A ferromagnet with one antiferromagnetic bond on a graph of seven sites and eleven bonds

For spins ½, Dᵢⱼ = 1/4 − Sᵢ·Sⱼ projects a pair on its singlet. Up to which K is the polarized state, of energy 0, a ground state?
  (a) H = D₁₂ + D₁₄ + D₁₅ + D₂₆ + 2D₃₆ + 2D₃₇ + 2D₄₅ + D₄₆ + D₅₆ + D₆₇ − K·D₁₃
  (b) H = D₁₃ + 3D₁₄ + D₁₅ + D₂₆ + 2D₃₆ + 2D₃₇ + 3D₄₅ + D₄₆ + 2D₅₆ + D₆₇ − K·D₁₂
  (c) H = 3D₁₂ + 3D₁₃ + 3D₁₄ + 3D₁₅ + D₂₆ + 3D₃₆ + D₄₅ + D₄₆ + D₅₆ + D₆₇ − K·D₃₇
  (d) H = 4D₁₂ + 4D₁₄ + 4D₁₅ + 4D₂₆ + 4D₃₆ + 3D₃₇ + 3D₄₅ + 3D₄₆ + 3D₅₆ + D₆₇ − K·D₁₃

Bounds are rounded outwards (lower ones down, upper ones up).

(a) By the octopus inequality of Caputo, Liggett and Richthammer, a star of positive couplings obeys Σᵢ JᵢDₖᵢ ≥ Σ JᵢJⱼDᵢⱼ/ΣJ, summed over the pairs of its ends, just as a star of conductances equals a mesh. Remove sites 2, 7, 4, 5 and 6 in turn:
  D₁₂ + D₂₆ ≥ (1/2)D₁₆
  2D₃₇ + D₆₇ ≥ (2/3)D₃₆, making (8/3)D₃₆
  D₁₄ + 2D₄₅ + D₄₆ ≥ (1/2)D₁₅ + (1/4)D₁₆ + (1/2)D₅₆, making (3/2)D₁₅, (3/4)D₁₆ and (3/2)D₅₆
  (3/2)D₁₅ + (3/2)D₅₆ ≥ (3/4)D₁₆, making (3/2)D₁₆
  (3/2)D₁₆ + (8/3)D₃₆ ≥ (24/25)D₁₃
So H ≥ (24/25 − K)D₁₃, whatever the number of flipped spins.

One flipped spin with amplitudes cᵢ has 2⟨ψ|Dᵢⱼ|ψ⟩ = (cᵢ − cⱼ)². Take the network's voltages, in reverse order: c₁ = 25, c₃ = 0,
  c₆ = (16c₃ + 9c₁)/25 = 9
  c₅ = (c₁ + c₆)/2 = 17
  c₄ = (c₁ + 2c₅ + c₆)/4 = 17
  c₇ = (2c₃ + c₆)/3 = 3
  c₂ = (c₁ + c₆)/2 = 17
Then 2⟨ψ|H|ψ⟩ = 8² + 8² + 8² + 8² + 2·9² + 2·3² + 8² + 8² + 6² − 25²K = 600 − 625K. The threshold is exactly K = 24/25 = 0.96.

Subtracting the mean of c leaves this unchanged, and makes the squared norm 1582 − 88²/7 = 3330/7. At K = 1, then, the ground-state energy is at least 24/25 − 1 = −0.04 and at most (600 − 625)/(2·(3330/7)) = −35/1332 ≤ −0.0262. Numerically (uncertified) it is −0.0264.

(b) Remove sites 7, 3, 4, 5 and 6 in turn:
  2D₃₇ + D₆₇ ≥ (2/3)D₃₆, making (8/3)D₃₆
  D₁₃ + (8/3)D₃₆ ≥ (8/11)D₁₆
  3D₁₄ + 3D₄₅ + D₄₆ ≥ (9/7)D₁₅ + (3/7)D₁₆ + (3/7)D₅₆, making (16/7)D₁₅, (89/77)D₁₆ and (17/7)D₅₆
  (16/7)D₁₅ + (17/7)D₅₆ ≥ (272/231)D₁₆, making (7/3)D₁₆
  (7/3)D₁₆ + D₂₆ ≥ (7/10)D₁₂
So H ≥ (7/10 − K)D₁₂.

The voltages are c₁ = 110, c₂ = 0,
  c₆ = (3c₂ + 7c₁)/10 = 77
  c₅ = (16c₁ + 17c₆)/33 = 93
  c₄ = (3c₁ + 3c₅ + c₆)/7 = 98
  c₃ = (3c₁ + 8c₆)/11 = 86
  c₇ = (2c₃ + c₆)/3 = 83
Then 2⟨ψ|H|ψ⟩ = 24² + 3·12² + 17² + 77² + 2·9² + 2·3² + 3·5² + 21² + 2·16² + 6² − 110²K = 8470 − 12100K. The threshold is exactly K = 7/10 = 0.7.

The squared norm becomes 50567 − 547²/7 = 54760/7. At K = 1, then, the ground-state energy is at least 7/10 − 1 = −3/10 = −0.3 and at most (8470 − 12100)/(2·(54760/7)) ≤ −0.2320. Numerically it is −0.237.

(c) Remove sites 2, 4, 5, 1 and 6 in turn:
  3D₁₂ + D₂₆ ≥ (3/4)D₁₆
  3D₁₄ + D₄₅ + D₄₆ ≥ (3/5)D₁₅ + (3/5)D₁₆ + (1/5)D₅₆, making (18/5)D₁₅, (27/20)D₁₆ and (6/5)D₅₆
  (18/5)D₁₅ + (6/5)D₅₆ ≥ (9/10)D₁₆, making (9/4)D₁₆
  3D₁₃ + (9/4)D₁₆ ≥ (9/7)D₃₆, making (30/7)D₃₆
  (30/7)D₃₆ + D₆₇ ≥ (30/37)D₃₇
So H ≥ (30/37 − K)D₃₇.

The voltages are c₃ = 37, c₇ = 0,
  c₆ = (30c₃ + 7c₇)/37 = 30
  c₁ = (4c₃ + 3c₆)/7 = 34
  c₅ = (3c₁ + c₆)/4 = 33
  c₄ = (3c₁ + c₅ + c₆)/5 = 33
  c₂ = (3c₁ + c₆)/4 = 33
Then 2⟨ψ|H|ψ⟩ = 3·1² + 3·3² + 3·1² + 3·1² + 3² + 3·7² + 3² + 3² + 30² − 37²K = 1110 − 1369K. The threshold is exactly K = 30/37 ≈ 0.8108.

The squared norm becomes 6692 − 200²/7 = 6844/7. At K = 1, then, the ground-state energy is at least 30/37 − 1 = −7/37 ≥ −0.1892 and at most (1110 − 1369)/(2·(6844/7)) ≤ −0.1324. Numerically it is −0.135.

(d) Remove sites 2, 7, 4, 5 and 6 in turn:
  4D₁₂ + 4D₂₆ ≥ 2D₁₆
  3D₃₇ + D₆₇ ≥ (3/4)D₃₆, making (19/4)D₃₆
  4D₁₄ + 3D₄₅ + 3D₄₆ ≥ (6/5)D₁₅ + (6/5)D₁₆ + (9/10)D₅₆, making (26/5)D₁₅, (16/5)D₁₆ and (39/10)D₅₆
  (26/5)D₁₅ + (39/10)D₅₆ ≥ (78/35)D₁₆, making (38/7)D₁₆
  (38/7)D₁₆ + (19/4)D₃₆ ≥ (38/15)D₁₃
So H ≥ (38/15 − K)D₁₃.

The voltages are c₁ = 30, c₃ = 0,
  c₆ = (7c₃ + 8c₁)/15 = 16
  c₅ = (4c₁ + 3c₆)/7 = 24
  c₄ = (4c₁ + 3c₅ + 3c₆)/10 = 24
  c₇ = (3c₃ + c₆)/4 = 4
  c₂ = (c₁ + c₆)/2 = 23
Then 2⟨ψ|H|ψ⟩ = 4·7² + 4·6² + 4·6² + 4·7² + 4·16² + 3·4² + 3·8² + 3·8² + 12² − 30²K = 2280 − 900K. The threshold is exactly K = 38/15 ≈ 2.5333.

The squared norm becomes 2853 − 121²/7 = 5330/7. At K = 3, then, the ground-state energy is at least 38/15 − 3 = −7/15 ≥ −0.4667 and at most (2280 − 2700)/(2·(5330/7)) = −147/533 ≤ −0.2757. Numerically it is −0.288.